Choosing N-representability conditions beyond P, Q and G: 8 electrons in 7 orbitals of the molecule NC(O)=CO with its N–C2 bond stretched to 1.65 Å

The molecule C₂H₅NO₂ (SMILES NC(O)=CO, with its heavy atoms numbered from the left), with its N–C2 bond stretched from 1.41 to 1.65 Å. Bond lengths in Å: C2–C4 1.33. We keep 8 electrons in 7 localized RHF/6-31G orbitals, and freeze the other 32. Filled in the mean field: 1 = σ(C2–C4), 2 = σ(N–C2), 3 = sp(N), 4 = π(C2–C4). Empty: 5 = π*(C2–C4), 6 = σ*(N–C2), 7 = σ*(C2–C4).

H = Σ h_pq E_pq + ½ Σ (pq|rs)(E_pq E_rs − δ_qr E_ps), where E_pq = a_p†a_q + b_p†b_q, and a and b annihilate up and down electrons. Our bounds are for this finite model, defined by these rounded integrals, with h_pq = h_qp, (pq|rs) = (qp|rs) = (rs|pq) and all others zero. Repulsion integrals under 12 were replaced by their mean field. All energies are in millihartree.
h11 = −3914, h22 = −3743, h33 = −3080, h44 = −3030, h55 = −2710, h66 = −3141, h77 = −2576, h12 = −108, h13 = 8, h16 = 80, h17 = −201, h23 = −142, h24 = 4, h26 = 77, h27 = −52, h34 = 80, h35 = −10, h36 = −131, h37 = −15, h45 = −273, h56 = 12, h57 = −1, h67 = 66
(11|11) = 763, (11|22) = 376, (11|33) = 237, (11|44) = 530, (11|55) = 511, (11|66) = 413, (11|77) = 686, (22|22) = 651, (22|33) = 490, (22|44) = 349, (22|55) = 359, (22|66) = 620, (22|77) = 382, (33|33) = 709, (33|44) = 233, (33|55) = 242, (33|66) = 487, (33|77) = 239, (44|44) = 471, (44|55) = 466, (44|66) = 370, (44|77) = 512, (55|55) = 483, (55|66) = 384, (55|77) = 517, (66|66) = 636, (66|77) = 420, (77|77) = 670
(12|12) = 13, (14|14) = 70, (15|15) = 26, (16|16) = 21, (17|17) = 145, (23|23) = 33, (24|24) = 15, (25|25) = 17, (26|26) = 175, (27|27) = 15, (36|36) = 28, (45|45) = 138, (46|46) = 15, (47|47) = 29, (56|56) = 21, (57|57) = 40, (67|67) = 23
(11|16) = 26, (11|26) = −109, (11|27) = 29, (11|35) = −26, (11|36) = 18, (22|12) = 20, (22|16) = −32, (22|17) = 72, (22|23) = 20, (22|26) = 26, (22|34) = −16, (22|35) = 16, (22|36) = 27, (22|45) = 98, (33|16) = −21, (33|17) = 28, (33|23) = 33, (33|26) = 141, (33|27) = −12, (33|35) = 60, (33|36) = 12, (33|37) = 15, (33|45) = 45, (44|26) = −85, (44|27) = 16, (44|35) = −23, (44|36) = 15, (55|26) = −88, (55|27) = 12, (55|35) = −23, (55|36) = 15, (66|12) = 16, (66|16) = −25, (66|17) = 88, (66|23) = 15, (66|34) = −14, (66|35) = 17, (66|36) = 23, (66|45) = 109, (77|16) = 21, (77|26) = −112, (77|27) = 22, (77|35) = −26, (77|36) = 18
(12|16) = −15, (12|17) = 15, (12|45) = 14, (14|25) = 18, (14|56) = −17, (14|57) = 48, (15|47) = 27, (16|45) = −12, (16|67) = 15, (17|26) = −38, (17|45) = 108, (17|67) = 15, (23|36) = 26, (24|25) = 15, (24|46) = −14, (24|56) = −16, (25|46) = −15, (25|56) = −18, (25|57) = 12, (26|35) = 28, (26|45) = −41, (27|45) = −12, (27|67) = −16, (34|45) = −15, (45|67) = 14, (46|56) = 17

How cheaply can we bound the energy E of the lowest singlet to within 0.7? The variational 2-RDM (two-electron reduced density matrix) lower bound, or bootstrap, is a semidefinite program. Its unknowns are the one- and two-body moments (expectation values), and it minimizes ⟨H⟩ under conditions that the true state meets. The moments that it finds, the minimizer, need not be those of any state. They can be taken real, and averaged over spin rotations. We start with the sum rules ⟨N⟩ = 8, ⟨E_pq N⟩ = 8⟨E_pq⟩ and ⟨S²⟩ = 0, and with ⟨O†O⟩ ≥ 0 for every O that removes two electrons (the P condition), adds two (Q) or moves one (G). At each step we try further conditions, going on to larger ones, up to a limit, if none gains much. We shortlist them by their results, and from that list keep the cheapest that meets the target, or else the cheapest that gains at least two thirds as much as the best.

For orbital 1, say, α1 = a1†a1, β1 = b1†b1, α1′ = 1 − α1, n1 = E11, m1 = 2 − n1, S1 is its spin, and z1, s1 and d1 project on zero, single and double occupation. A configuration lists the number of electrons in each orbital. The upper bound comes from a trial state, here the lowest singlet eigenvector, at −16419.15. Its main configurations, with their weights rounded down, are 2222000 94.3%, 2220200 2.5%, 2022020 1.3%, 1221101 0.74%, 0222002 0.23%, 2121110 0.22%. Numbers are computed in floating point unless they are called proved. Proved bounds are rounded outwards. Unproved energies and gains can be off by 1 in their last digit, as we round them so that they add up. Working uses the printed numbers, an expectation value given without working uses the unrounded moments, and a 0 may be a small number rounded.

Step 1. P, Q and G give −16425.49, which leaves a gap of 6.34. We show a few of the moments, rounded, in units of 10⁻⁴. We mostly pick ones that differ a lot from the trial state's, or that a test below depends on.
moment | meaning | trial state | minimizer
d7 | σ*(C2–C4) doubly occupied | 29 | 42
z1 | σ(C2–C4) empty | 28 | 44
m1n6 | holes in σ(C2–C4) times electrons in σ*(N–C2) | 18 | 143
n5n6 | electrons in π*(C2–C4) times electrons in σ*(N–C2) | 63 | 211
S1·S5 | spin correlation of σ(C2–C4) and π*(C2–C4) | 19 | 34
S5·S7 | spin correlation of π*(C2–C4) and σ*(C2–C4) | −34 | −56
E51E74 | electrons from σ(C2–C4) to π*(C2–C4) and from π(C2–C4) to σ*(C2–C4) | 99 | −140
Against the trial state, the minimizer changes the terms of H that move no electrons by +8.2. Among the others, it saves most on moving two electrons from σ(C2–C4) and π(C2–C4) to π*(C2–C4) and σ*(C2–C4) (−2.8), then two electrons from σ(N–C2) and π(C2–C4) to π*(C2–C4) and σ*(N–C2) (−1.9), then a pair from σ(C2–C4) to σ*(C2–C4) (−1.7).
With K = n5 + n6 + n7 electrons excited, ⟨K(K − 1)⟩/⟨K⟩ would be 1 for double excitations alone. It is 1.06 in the trial state and 1.55 in the minimizer, whose excitations come in larger bunches.

Erdahl's T1 condition is ⟨O†O + OO†⟩ ≥ 0 for any sum O of products of three annihilators. The three-body terms cancel. T2 is like T1, but for products of a creator followed by two annihilators. The negative eigenvalues of the whole T1 matrix, over spin orbitals, add up to −1252 in those units, with most weight on products of the orbitals 256 (9%), 147 (9%), 157 (8%) and 246 (7%). Those of T2 add up to −6721, led by 6†26 (3%), 2†26 (3%), 4†26 (3%) and 5†26 (2%).

To find the numbered tests, we scan thousands of simple inequalities at the minimizer, and pick a few that it breaks, favouring short ones with a large estimated gain. For contrast, we sometimes add one that it meets.

(1) The spin of σ*(C2–C4) can't pair fully with σ(C2–C4) and π*(C2–C4) at once. They have spin j ≤ 1, and its product with a spin ½ is at least −(j + 1)/2. So S7·(S1 + S5) ≥ −s7.
⟨s7 + S1·S7 + S5·S7⟩ = 75 + (−45) + (−56) = −26, which is impossible. The trial state gives 4.4. Mixing in 26/30.4 ≈ 86% of the trial state would repair it, so alone it can close at most that much of the gap.

(2) The spin of π*(C2–C4) can couple to σ(C2–C4) only while that holds one electron, and S1·S5 is −¾ in a singlet and ¼ in a triplet. So S1·S5 ≤ ¼ s1.
⟨¼ s1 − S1·S5⟩ = ¼(74) − 34 = −15.5, which is impossible. The trial state gives 2.2.

(3) An orbital that is empty or doubly occupied acts as a spin ½ (Anderson's pseudospin), which adding a pair flips. W = ¼[(n1 − 1)(n2 − 1) + (E12² + E21²)] is a product of the pseudospins of σ(C2–C4) and σ(N–C2). It is ¼ or −¾ if neither is singly occupied, and otherwise 0. So W ≤ ¼(1 − s1).
⟨¼(1 − s1) − W⟩ = ⟨¼ m2 + ½ z1 − ¼ m1m2 − ½ E21²⟩ = ¼(371) + ½(44) − ¼(118) − ½(96) ≈ 37, so it holds. The trial state gives 84.

T2′ extends T2 by letting each of its two squares add its own single annihilators, on any of the same orbitals, to O. Three sets in braces give the orbitals for each of O's three factors. Doublet or quartet limits O to that spin. We can ask that a few orbitals have a positive reduced density matrix, with only the electron numbers and spins that the other orbitals can complete. Its higher moments are new unknowns, shared with any other condition on those orbitals.
A condition's cost is its number of Lagrange multipliers: one for an equation or inequality, and r(r + 1)/2 for each spin block with r rows, which makes 3724 for P, Q and G. Its least eigenvalue is that of its matrix at the current minimizer, in the moments' units, with a row for each distinct product of operators. Its gain is the rise in the bound when we add it and solve again. A density matrix has a row for each allowed state. Higher moments are chosen to make the least eigenvalue as large as possible, even where kept conditions share them.
To search for good orbitals for a type of condition, we estimate the gains of many choices, solve with up to three of the most promising, and list the best. Other candidates may just take the orbitals of a numbered test. In all we solve with 21 conditions, and list 11.
condition | cost | least eigenvalue | gain
(1) alone | 1 | – | 0.35
(2) alone | 1 | – | 0.20
density matrix of {1,5} | 15 | −7.8 | 0.20
density matrix of {1,2} | 15 | 0.02 | 0.00
(2) for every choice of orbitals | 42 | – | 0.29
(1) for every choice of orbitals | 105 | – | 0.62
T2′ on {2,4}†{2}{5,6} | 146 | −20 | 0.59
T1 on {1,6}{2,7}{4,5} | 172 | −22 | 1.14
quartet T2 on {1,2,7}†{4,7}{1,5,6,7} | 231 | −17 | 1.02
T2 on {1,4,5,6,7}†{1}{5,7} | 265 | −19 | 0.67
density matrices of all pairs | 315 | −7.8 | 0.30
We keep T1 on {1,6}{2,7}{4,5}, and the gap falls to 5.20.

Step 2. The unit is now 10⁻⁵.
moment | meaning | trial state | minimizer
m1n6 | holes in σ(C2–C4) times electrons in σ*(N–C2) | 176 | 1459
m1n7 | holes in σ(C2–C4) times electrons in σ*(C2–C4) | 1868 | 2259
m4n5 | holes in π(C2–C4) times electrons in π*(C2–C4) | 11407 | 12565
n5n6 | electrons in π*(C2–C4) times electrons in σ*(N–C2) | 632 | 2058
E71E54 | electrons from σ(C2–C4) to σ*(C2–C4) and from π(C2–C4) to π*(C2–C4) | −15469 | −16309
⟨K(K − 1)⟩/⟨K⟩ is 1.55, against 1.06 in the trial state.

The negative eigenvalues of T1 add up to −10733, led by 246 (8%), 256 (8%), 456 (7%) and 245 (6%). Those of T2 add up to −56926, led by 6†26 (3%), 4†45 (3%), 2†26 (3%) and 5†26 (3%).

(4) X = n5 − m4, the electrons in π(C2–C4) and π*(C2–C4) less 2, takes integer values, so X² ≥ X.
⟨X⟩ = ⟨n5 − m4⟩ = 6981 − 6704 = 277
⟨X²⟩ = ⟨m4 + n5 + 2 z4 + 2 d5 − 2 m4n5⟩ = 6704 + 6981 + 2(2874) + 2(2919) − 2(12565) = 141
⟨½X(X − 1)⟩ = ½(141) − ½(277) = −68, which is impossible. The trial state gives 108.

(5) Let T = S3 + S5 + S6, the spin of sp(N), π*(C2–C4) and σ*(N–C2), and X = s5 − s3 − s6. If just 5 is singly occupied, X = 1 and a spin is left over, so T² ≥ ¾. Otherwise X ≤ 0. So T² ≥ ¾X.
⟨T² − ¾X⟩ = ⟨(3/2) s3 + (3/2) s6 + 2 S3·S5 + 2 S3·S6 + 2 S5·S6⟩ = (3/2)(308) + (3/2)(229) + 2(−198) + 2(−13) + 2(−110) = 163.5, so it holds. The trial state gives 435.

(6) This tests the amplitude for moving a pair from σ(C2–C4) to σ(N–C2) with the T1 operators u = a1b1a7, v = a1b4a5 and w = a2b2a7, writing (u,v) for ⟨u†v + vu†⟩.
(u,u) = ⟨α1β1α7 + α1′β1′α7′⟩ = ⟨½ n7 + z1 − ½ m1n7⟩ = ½(1557) + 411 − ½(2259) = 60
(v,v) = ⟨α1β4α5 + α1′β4′α5′⟩ = ⟨½ n5 + ¼ m1m4 − ¼ m1n5 − ¼ m4n5 − ⅓ S1·S4 + ⅓ S1·S5 − ⅓ S4·S5⟩ = ½(6981) + ¼(1354) − ¼(1241) − ¼(12565) − ⅓(−348) + ⅓(215) − ⅓(−379) = 691.5
(w,w) = ⟨α2β2α7 + α2′β2′α7′⟩ = ⟨½ n7 + z2 − ½ m2n7⟩ = ½(1557) + 1634 − ½(1022) = 1901.5
(u,v) = ⟨a7†b1†b4a5⟩ = ⟨⅓ E14E75 + ⅙ E74E15⟩ = ⅓(−632) + ⅙(−162) ≈ −238
(u,w) = ⟨a2†b2†b1a1⟩ = ⟨½ E21²⟩ = ½(940) = 470
(v,w) = 0
For O = 5u + v − w, (O,O) = 25(60) + 691.5 + 1901.5 + 10(−238) − 10(470) − 2(0) = −2987, which is impossible. The trial state gives 1679. So alone it can close at most 2987/4666 ≈ 64% of the gap.

Braces limit O to some orbitals.
We solve with 15 conditions, and list 9.
condition | cost | least eigenvalue | gain
(6) alone | 1 | – | 0.19
density matrix of {6,7} | 15 | −30 | 0.01
density matrix of {4,5} | 15 | −8.5 | 0.03
(4) for every choice of orbitals | 21 | – | 0.03
quartet T2 on {2,4,6}†{2,5,6}{4,5,6} | 171 | −228 | 0.91
density matrices of {1,2,7} and {1,5,7} | 210 | −12 | 0.41
T1 on {2,4,5,6} | 220 | −298 | 0.78
quartet T2 on {1,2,7}†{4,7}{1,5,6,7} | 231 | −63 | 0.18
density matrices of all pairs | 315 | −30 | 0.05
The last addition has cut the gain of quartet T2 on {1,2,7}†{4,7}{1,5,6,7} from 1.02 to 0.18. We keep quartet T2 on {2,4,6}†{2,5,6}{4,5,6}, and the gap falls to 4.29.

Step 3. The unit is now 10⁻⁴.
moment | meaning | trial state | minimizer
m1m4 | holes in σ(C2–C4) times holes in π(C2–C4) | 88 | 140
m1n6 | holes in σ(C2–C4) times electrons in σ*(N–C2) | 18 | 143
m1n7 | holes in σ(C2–C4) times electrons in σ*(C2–C4) | 187 | 230
n6n7 | electrons in σ*(N–C2) times electrons in σ*(C2–C4) | 11 | 110
E71E54 | electrons from σ(C2–C4) to σ*(C2–C4) and from π(C2–C4) to π*(C2–C4) | −1547 | −1637
⟨K(K − 1)⟩/⟨K⟩ is 1.48, against 1.06 in the trial state.

The negative eigenvalues of T1 add up to −974, led by 156 (6%), 157 (5%), 246 (5%) and 167 (5%). Those of T2 add up to −4841, led by 5†26 (3%), 1†24 (2%), 5†17 (2%) and 2†15 (2%).

(7) This tests the amplitude for moving two electrons from π(C2–C4) and π*(C2–C4) to σ(C2–C4) and σ*(C2–C4) with the T2 operators u = b4†a1a7 and v = b7†a5a7.
(u,u) = ⟨α1β4′α7 + α1′β4α7′⟩ = ⟨½ m1 − ¼ m1m4 − ¼ m1n7 + ¼ m4n7 + ⅓ S1·S4 + ⅓ S1·S7 + ⅓ S4·S7⟩ = ½(163) − ¼(140) − ¼(230) + ¼(138) + ⅓(−35) + ⅓(−47) + ⅓(19) = 2.5
(v,v) = ⟨α5α7β7′ + α5′α7′β7⟩ = ⟨½ n7 − d7 + ⅔ S5·S7⟩ = ½(161) − 39 + ⅔(−36) = 17.5
(u,v) = ⟨−a1†b7†b4a5⟩ = ⟨−⅙ E14E75 − ⅓ E74E15⟩ = −⅙(−72) − ⅓(−19) ≈ 18.3
For O = 2u − v, (O,O) = 4(2.5) + 17.5 − 4(18.3) ≈ −46, which is impossible. The trial state gives 12.1.

We solve with 46 conditions, and list 12. From a long list like this one we also drop some at random, but never the best of all.
condition | cost | least eigenvalue | gain
(7) with any coefficients | 3 | −9.5 | 0.26
T1 on {1,4}{5,7}{5,7} | 39 | −9.8 | 0.14
T2 on {4,7}†{7}{1,5} | 46 | −9.5 | 0.27
quartet T2 on {1,4,5}†{1,7}{5,6,7} | 120 | −10 | 0.34
T2 on {1,4,5}†{1}{2,4,7} | 216 | −11 | 0.34
T1 on {2,4,5,6} | 220 | −12 | 0.13
T1 on {1,4,5,7} | 220 | −12 | 0.29
T1 on {1,4,5,6,7} | 875 | −27 | 0.82
density matrix of {1,2,6,7} | 902 | −0.68 | 0.89
T1 on {1,5,7}{1,3,4,5}{4,5,6,7} | 1675 | −26 | 0.70
T1 on {1,3,4,5,6,7} | 2695 | −29 | 1.03
T2 on {1,4,5,6,7}†{1,4,5,7}{1,4,5,7} | 3705 | −25 | 0.68
We keep T1 on {1,4,5,6,7}, and the gap falls to 3.47.

Step 4. The unit is now 10⁻⁵.
moment | meaning | trial state | minimizer
d6 | σ*(N–C2) doubly occupied | 1527 | 1723
m1n6 | holes in σ(C2–C4) times electrons in σ*(N–C2) | 176 | 1128
n6n7 | electrons in σ*(N–C2) times electrons in σ*(C2–C4) | 114 | 969
E42E65 | electrons from σ(N–C2) to π(C2–C4) and from π*(C2–C4) to σ*(N–C2) | 2758 | 3284
E71E54 | electrons from σ(C2–C4) to σ*(C2–C4) and from π(C2–C4) to π*(C2–C4) | −15469 | −16070
Against the trial state, the minimizer changes the terms of H that move no electrons by +6.4. Among the others, it saves most on moving two electrons from σ(C2–C4) and π(C2–C4) to π*(C2–C4) and σ*(C2–C4) (−1.5), then two electrons from σ(N–C2) and sp(N) to π*(C2–C4) and σ*(N–C2) (−1.1), then two electrons from σ(N–C2) and π(C2–C4) to π*(C2–C4) and σ*(N–C2) (−0.9).
⟨K(K − 1)⟩/⟨K⟩ is 1.39, against 1.06 in the trial state.

The negative eigenvalues of T1 add up to −6439, led by 246 (7%), 157 (6%), 457 (6%) and 256 (6%). Those of T2 add up to −33845, led by 5†26 (3%), 6†26 (3%), 5†45 (2%) and 6†56 (2%).

(8) This tests the amplitude for moving two electrons from σ(N–C2) and π*(C2–C4) to π(C2–C4) and σ*(N–C2) with the T2 operators u = b6†a2a6 and v = b5†a4a6.
(u,u) = ⟨α2α6β6′ + α2′α6′β6⟩ = ⟨½ n6 − d6 + ⅔ S2·S6⟩ = ½(3917) − 1723 + ⅔(−204) = 99.5
(v,v) = ⟨α4β5′α6 + α4′β5α6′⟩ = ⟨½ n6 + ¼ m4n5 − ¼ m4n6 − ¼ n5n6 + ⅓ S4·S5 + ⅓ S4·S6 + ⅓ S5·S6⟩ = ½(3917) + ¼(12181) − ¼(1308) − ¼(1605) + ⅓(−463) + ⅓(57) + ⅓(−91) ≈ 4110
(u,v) = ⟨−a4†b6†b5a2⟩ = ⟨−⅓ E42E65 − ⅙ E62E45⟩ = −⅓(3284) − ⅙(−1843) = −787.5
For O = 6u + v, (O,O) = 36(99.5) + 4110 + 12(−787.5) = −1758, which is impossible. The trial state gives 1047. So alone it can close at most 1758/2805 ≈ 63% of the gap.

(9) An odd number of electrons in σ(C2–C4), sp(N) and σ*(C2–C4) leaves a net spin. With Y = m1 + m3 − n7 − 1 and T = S1 − S3 + S7, Y + 2Tz is odd, so its square is at least 1, and averaging over rotations gives 3Y² + 4T² ≥ 3.
⟨Y²⟩ = ⟨1 − m1 − m3 + 3 n7 + 2 z1 + 2 z3 + 2 d7 + 2 m1m3 − 2 m1n7 − 2 m3n7⟩ = 100000 − 1542 − 546 + 3(1541) + 2(344) + 2(102) + 2(327) + 2(181) − 2(2055) − 2(326) = 99681
⟨T²⟩ = ⟨¾ s1 + ¾ s3 + ¾ s7 − 2 S1·S3 + 2 S1·S7 − 2 S3·S7⟩ = ¾(854) + ¾(342) + ¾(887) − 2(42) + 2(−485) − 2(62) ≈ 384
⟨3Y² + 4T² − 3⟩ = 3(99681) + 4(384) − 300000 = 579, so it holds. The trial state gives 2116.

We solve with 8 conditions, and list 7.
condition | cost | least eigenvalue | gain
(8) alone | 1 | – | 0.08
(9) alone | 1 | – | 0.00
density matrices of all pairs | 315 | −6.9 | 0.01
density matrices of {1,2,6,7} and {2,4,5,6} | 1804 | −6.3 | 1.33
T1 on {1,3,4,5,6,7} | 2695 | −102 | 0.21
T2 on {1,2,6}†{2,4,5}{3,4,5,6,7} | 3747 | −233 | 0.37
quartet T2 on {1,2,4,5,6,7} | 4095 | −211 | 1.37
We keep the density matrices of {1,2,6,7} and {2,4,5,6}, and the gap falls to 2.14.

Step 5.
moment | meaning | trial state | minimizer
d7 | σ*(C2–C4) doubly occupied | 286 | 319
m1n6 | holes in σ(C2–C4) times electrons in σ*(N–C2) | 176 | 535
n5n6 | electrons in π*(C2–C4) times electrons in σ*(N–C2) | 632 | 1176
S3·S7 | spin correlation of sp(N) and σ*(C2–C4) | 0 | 46
E71E54 | electrons from σ(C2–C4) to σ*(C2–C4) and from π(C2–C4) to π*(C2–C4) | −15469 | −16071

The negative eigenvalues of T1 add up to −2328, led by 157 (11%), 457 (8%), 357 (7%) and 147 (7%). Those of T2 add up to −14183, led by 4†45 (3%), 5†26 (3%), 4†17 (2%) and 5†17 (2%).

(10) This tests the spins and occupations of σ(C2–C4), π*(C2–C4) and σ*(C2–C4) with the T2 operators u = b7†a5a7, v = b3†a3a5 and w = b1†a1a5.
(u,u) = ⟨α5α7β7′ + α5′α7′β7⟩ = ⟨½ n7 − d7 + ⅔ S5·S7⟩ = ½(1492) − 319 + ⅔(−363) = 185
(v,v) = ⟨α3β3′α5 + α3′β3α5′⟩ = ⟨½ m3 − z3 + ⅔ S3·S5⟩ = ½(460) − 88 + ⅔(−184) ≈ 19.3
(w,w) = ⟨α1β1′α5 + α1′β1α5′⟩ = ⟨½ m1 − z1 + ⅔ S1·S5⟩ = ½(1504) − 316 + ⅔(221) ≈ 583
(u,v) = ⟨a3†b7†b3a7⟩ = ⟨−⅔ S3·S7⟩ = −⅔(46) ≈ −31
(u,w) = ⟨a1†b7†b1a7⟩ = ⟨−⅔ S1·S7⟩ = −⅔(−492) = 328
(v,w) = ⟨−a1†b3†b1a3⟩ = ⟨⅔ S1·S3⟩ = ⅔(46) ≈ 31
For O = 5u + 4v − 3w, (O,O) = 25(185) + 16(19.3) + 9(583) + 40(−31) − 30(328) − 24(31) ≈ −1643, which is impossible. The trial state gives 1133. So alone it can close at most 1643/2776 ≈ 59% of the gap.

We solve with 12 conditions, and list 10.
condition | cost | least eigenvalue | gain
(10) alone | 1 | – | 0.02
density matrices of {1,3,5}, {1,5,7}, {2,3,5} and {3,4,5} | 420 | −5.4 | 0.16
density matrix of {1,3,5,7} | 902 | −2.2 | 0.23
T2 on {1,3,5,7} | 2380 | −55 | 0.06
T1 on {4,5,7}{1,2,4,5,7}{1,3,4,5,6,7} | 3409 | −148 | 0.52
quartet T2 on {1,2,4,5,6,7} | 4095 | −91 | 0.40
quartet T2 on {1,2,3,4,5,6}†{1,3,4,5,7}{2,3,4,5,7} | 4095 | −101 | 0.26
all of T1 | 6958 | −169 | 0.90
quartet T2 on {1,2,3,4,5,7}†{1,3,4,5,6,7}{2,3,4,5,6,7} | 8001 | −110 | 0.68
T2 on {1,2,3,4,5}†{1,2,4}{4,5,6,7} | 8210 | −67 | 0.21
We keep all of T1, and the gap falls to 1.24.

In one more step we solve with 5 conditions, but the one that we would keep narrows the gap by only 7%. We stop without it.

These five additions cost 9980, and fall short of the target. Leaving out each addition in turn would lose 0.00, 0.00, 0.00, 0.31 and 0.90. For comparison, P, Q and G would leave 1.55 with all of T1 at a cost of 6958, or 0.15 with all of T2′ at a cost of 74781.

For the conditions that we kept, the Lagrange multipliers write H as a constant plus terms with nonnegative expectation values (a sum-of-squares certificate, too long to print). Rounding them and the trial state, checking in exact arithmetic and rounding the result outwards proves −16420.39 ≤ E ≤ −16419.14.
Evaluating the certificate in the trial state shows where the remaining gap is, rounded so as to add up: 0.01 in P, 0.07 in Q, 0.63 in G, 0.11 in the density matrices of {1,2,6,7} and {2,4,5,6} and 0.42 in all of T1. The other conditions have under 0.01 each.